Where the heavier nuclei go in He₂H₃⁶⁺ as a piece of the triangular lattice

Sites 1–5 are fixed in the xy plane at (0,1), (1,0), (1,2), (3,0) and (3,2), with x in units of 0.8 and y in units of 0.8√3. Arrangement I has He on 1 and 2; II has He on 1 and 4; III has He on 2 and 3; IV has He on 2 and 4; V has He on 2 and 5; VI has He on 4 and 5. The other sites hold protons. An electron in ℝ³ has H = −½Δ − Σ Zᵢ/rᵢ in atomic units, Zᵢ being the 5 charges and rᵢ its distances to them. How do I, II, III, IV, V and VI rank by the ground energy E, and by E + U with the nuclear repulsion U?

Bounds are rounded outwards (lower ones down, upper ones up). Differences and the percentage come from the printed bounds.

First, each one's point group, its repulsion, and the upper bound from an atomic orbital exp(−Zᵢrᵢ) on the best site:
I (Cs): U = 9/1.6 + 7/√7.68 + 3/3.2 is in [9.08840, 9.08841]. Site 1 feels the potential 3/1.6 + 2/2.77 ≈ 2.60, and gives E ≤ −4.58.
II (Cs): U = 7/1.6 + 9/√7.68 + 3/3.2 is in [8.56009, 8.56010]. Site 1 feels the potential 2/1.6 + 3/2.77 ≈ 2.33, and gives E ≤ −4.32.
III (C₂v): U = 8/1.6 + 7/√7.68 + 4/3.2 is in [8.77590, 8.77591]. Site 2 feels the potential 2/1.6 + 2/2.77 + 1/3.2 ≈ 2.28, and gives E ≤ −4.27.
IV (Cs): U = 8/1.6 + 7/√7.68 + 4/3.2 is in [8.77590, 8.77591]. Site 2 feels the potential 3/1.6 + 1/2.77 + 1/3.2 ≈ 2.55, and gives E ≤ −4.53.
V (Cs): U = 7/1.6 + 7/√7.68 + 5/3.2 is in [8.46340, 8.46341]. Site 2 feels the potential 2/1.6 + 1/2.77 + 2/3.2 ≈ 2.24, and gives E ≤ −4.22.
VI (C₂v): U = 6/1.6 + 9/√7.68 + 4/3.2 is in [8.24759, 8.24760]. Site 4 feels the potential 1/1.6 + 3/2.77 + 1/3.2 ≈ 2.02, and gives E ≤ −4.01.

By Lieb's monotonicity theorem, E can't fall if none of the 10 distances shrinks. No matching of equal nuclei does that for any two of I, II, III, IV, V and VI.

Write E = −k²/2. Relative to −½Δ + k²/2, each k/rᵢ has the eigenvalue 1/n on the nth shell of Sturmians (hydrogen orbitals with exponent k) about its site. Raising these to 1/(N+1) past shell N can only strengthen the attraction, and dropping them only weaken it, so finite matrices enclose E (Birman–Schwinger). The table has these enclosures, and how many of the 15 pairs they order.
N | I | II | III | IV | V | VI | by E | by E+U | time
2 | [−6.84, −3.17] | [−6.75, −2.78] | [−6.75, −2.83] | [−6.84, −3.10] | [−6.75, −2.71] | [−6.74, −2.60] | 0 | 0 | 0.2 s
4 | [−5.22, −4.29] | [−4.88, −3.87] | [−4.90, −3.92] | [−5.15, −4.11] | [−4.85, −3.72] | [−4.73, −3.63] | 0 | 0 | 0.2 s
6 | [−4.98, −4.70] | [−4.56, −4.26] | [−4.58, −4.28] | [−4.87, −4.55] | [−4.48, −4.11] | [−4.33, −3.98] | 6 | 0 | 0.5 s
8 | [−4.92, −4.79] | [−4.49, −4.35] | [−4.51, −4.37] | [−4.80, −4.66] | [−4.39, −4.22] | [−4.24, −4.08] | 10 | 6 | 1.5 s
11 | [−4.889, −4.838] | [−4.458, −4.400] | [−4.476, −4.418] | [−4.769, −4.711] | [−4.346, −4.277] | [−4.198, −4.131] | 14 | 12 | 8.0 s

N = 11 leaves open II/III in E, and II/V, II/VI, IV/VI in E + U. The ground state is invariant under its point group, and the same shells give a floor ρ under the second invariant level. So an invariant Gaussian trial function with variance σ² has Temple's E ≥ ⟨H⟩ − σ²/(ρ − ⟨H⟩).
II: 410 functions (26 s) give E ≤ ⟨H⟩ ≤ −4.434736 and σ² ≤ 0.000251; with ρ = −4.1, E(II) ≥ −4.434736 − 0.000251/0.334736 ≥ −4.43549.
III: 224 functions (15 s) give E ≤ ⟨H⟩ ≤ −4.453406 and σ² ≤ 0.000284; with ρ = −3.13, E(III) ≥ −4.453406 − 0.000284/1.323406 ≥ −4.45363.
IV: 410 functions (27 s) give E ≤ ⟨H⟩ ≤ −4.746423 and σ² ≤ 0.000326; with ρ = −4.03, E(IV) ≥ −4.746423 − 0.000326/0.716423 ≥ −4.74688.
V: 410 functions (21 s) give E ≤ ⟨H⟩ ≤ −4.31884 and σ² ≤ 0.000311; with ρ = −4.08, E(V) ≥ −4.31884 − 0.000311/0.23884 ≥ −4.3202.
VI: 224 functions (12 s) give E ≤ ⟨H⟩ ≤ −4.170610 and σ² ≤ 0.000519; with ρ = −3.32, E(VI) ≥ −4.170610 − 0.000519/0.85061 ≥ −4.17123.

With the best bounds above, the differences in E are IV − I in [0.091, 0.143], III − IV in [0.29279, 0.29348], II − III in [0.01791, 0.01890], V − II in [0.1145, 0.1167] and VI − V in [0.1476, 0.1496]. So I < IV < III < II < V < VI. The widest enclosure is 7.6% of the least difference between I and VI, 0.66677. The single orbitals wrongly put II below III. The differences in E + U are VI − IV in [0.0468, 0.0480], II − VI in [0.0476, 0.0491], V − II in [0.0178, 0.0200], I − V in [0.054, 0.108] and III − I in [0.071, 0.124]. So IV < VI < II < V < I < III. I beats III, II beats V, IV beats II, IV beats V and IV beats VI in spite of more repulsion.